Stability against breakup of charges (+2, −1, +2, −3) of masses (10, 10, 1.5, 1)

Four point charges move in continuous three-dimensional space, with H = Σ pᵢ²/2mᵢ + Σᵢ<ⱼ qᵢqⱼ/rᵢⱼ and ħ = 1. Particles 1 to 4 have charges +2, −1, +2, −3 and masses 10, 10, 1.5, 1. E is the bottom of the spectrum, at zero total momentum. Labels such as 12 name groups of particles. Is there a bound state, and by how much?

All bounds are rounded outwards (lower ones down, upper ones up). Percentages come from the printed numbers and, except the first trial function's, are rounded down.

By the HVZ theorem the continuum starts at the lowest breakup into two fragments. A trial energy proves binding only against lower bounds on those. A fragment with no attraction counts as 0, and a pair with attraction −g/r and ν = 1/mᵢ + 1/mⱼ has −g²/(2ν). Triples are bounded below by a verified local energy (Barta) or by their pairs. Upper bounds come from Gaussians or from their own breakups. Rounded outwards:
12: g = 2, ν = 0.2, energy −10
14: g = 6, ν = 1.1, energy [−16.3637, −16.3636]
23: g = 2, ν = 23/30, energy [−2.6087, −2.6086]
34: g = 6, ν = 5/3, energy −10.8
123: [−10.0127, −10.0000], not shown to be below its pair 12
124: [−16.4357, −16.3636], not shown to be below its pair 14
134: [−19.1335, −19.0930], at least 16% below its pair 14
234: [−10.8131, −10.8000], not shown to be below its pair 34

The breakups are:
fragments | their charges | energy
12 + 34 | +1, −1 | −20.8
134 + 2 | +1, −1 | [−19.1335, −19.0930]
14 + 23 | −1, +1 | [−18.9724, −18.9722]
124 + 3 | −2, +2 | [−16.4357, −16.3636]
234 + 1 | −2, +2 | [−10.8131, −10.8000]
123 + 4 | +3, −3 | [−10.0127, −10.0000]
13 + 24 | +4, −4 | 0
The lowest is 12 + 34. If the lowest breakup has oppositely charged fragments, their 1/r tail binds them. Here every breakup is of that type. So the system is bound whatever a trial function gives.

A first trial function is exp(−Σ aᵢⱼrᵢⱼ²), with a₁₂ = 28, a₁₄ = 0.83, a₂₃ = 0.51, a₃₄ = 3.3 and the rest zero. Its kinetic energy is (3/2)Σaν ≈ (3/2)(28 × 0.2 + 0.83 × 1.1 + 0.51 × 23/30 + 3.3 × 5/3) ≈ 18.61. Each ⟨1/r⟩ is √(8/(πΩ)), where Ω is the pair's resistance in a network of conductances aᵢⱼ: Ω₁₂ = 0.03535, Ω₁₃ = 0.8591, Ω₁₄ = 0.7906, Ω₂₃ = 0.8637, Ω₂₄ = 0.8014, Ω₃₄ = 0.2768. The potential energy is −2 × 8.487 + 4 × 1.722 − 6 × 1.795 − 2 × 1.717 + 3 × 1.783 − 6 × 3.033 ≈ −37.14. The total, about −18.53, is 11% short of −20.8000.

Sums of such Gaussians, with every aᵢⱼ locally optimized as a random search adds terms, under a growing cap on their widths, give in ball arithmetic the upper bounds U. Margins are relative, and rounded down.
Gaussians | U | margin below −20.8000 | seconds
1 | −18.53 | −11.0% | 0.03
3 | −21.03 | 1.10% | 0.09
8 | −22.52 | 8.26% | 0.3
20 | −23.0331 | 10.7% | 1.0
60 | −23.1725 | 11.4% | 2.9
200 | −23.1864 | 11.4% | 13

U first passes −20.8000 with three Gaussians. The system is bound, by at least 2.38. A separate splitting of H into triples gives E ≥ −25.284, so the binding energy is at most 4.49.

In the last trial state (⟨1/r⟩ is rounded so as to raise the energy, and ⟨r⟩ is uncertified):
pairs | qᵢqⱼ | ⟨1/r⟩ | ⟨r⟩ | ⟨r⟩ of the pair alone
12 | −2 | 8.6500 | 0.186 | 0.150
13 | +4 | 2.3136 | 0.556 | –
14 | −6 | 3.6797 | 0.435 | 0.275
23 | −2 | 2.4053 | 0.559 | 0.575
24 | +3 | 2.8457 | 0.482 | –
34 | −6 | 3.3290 | 0.449 | 0.417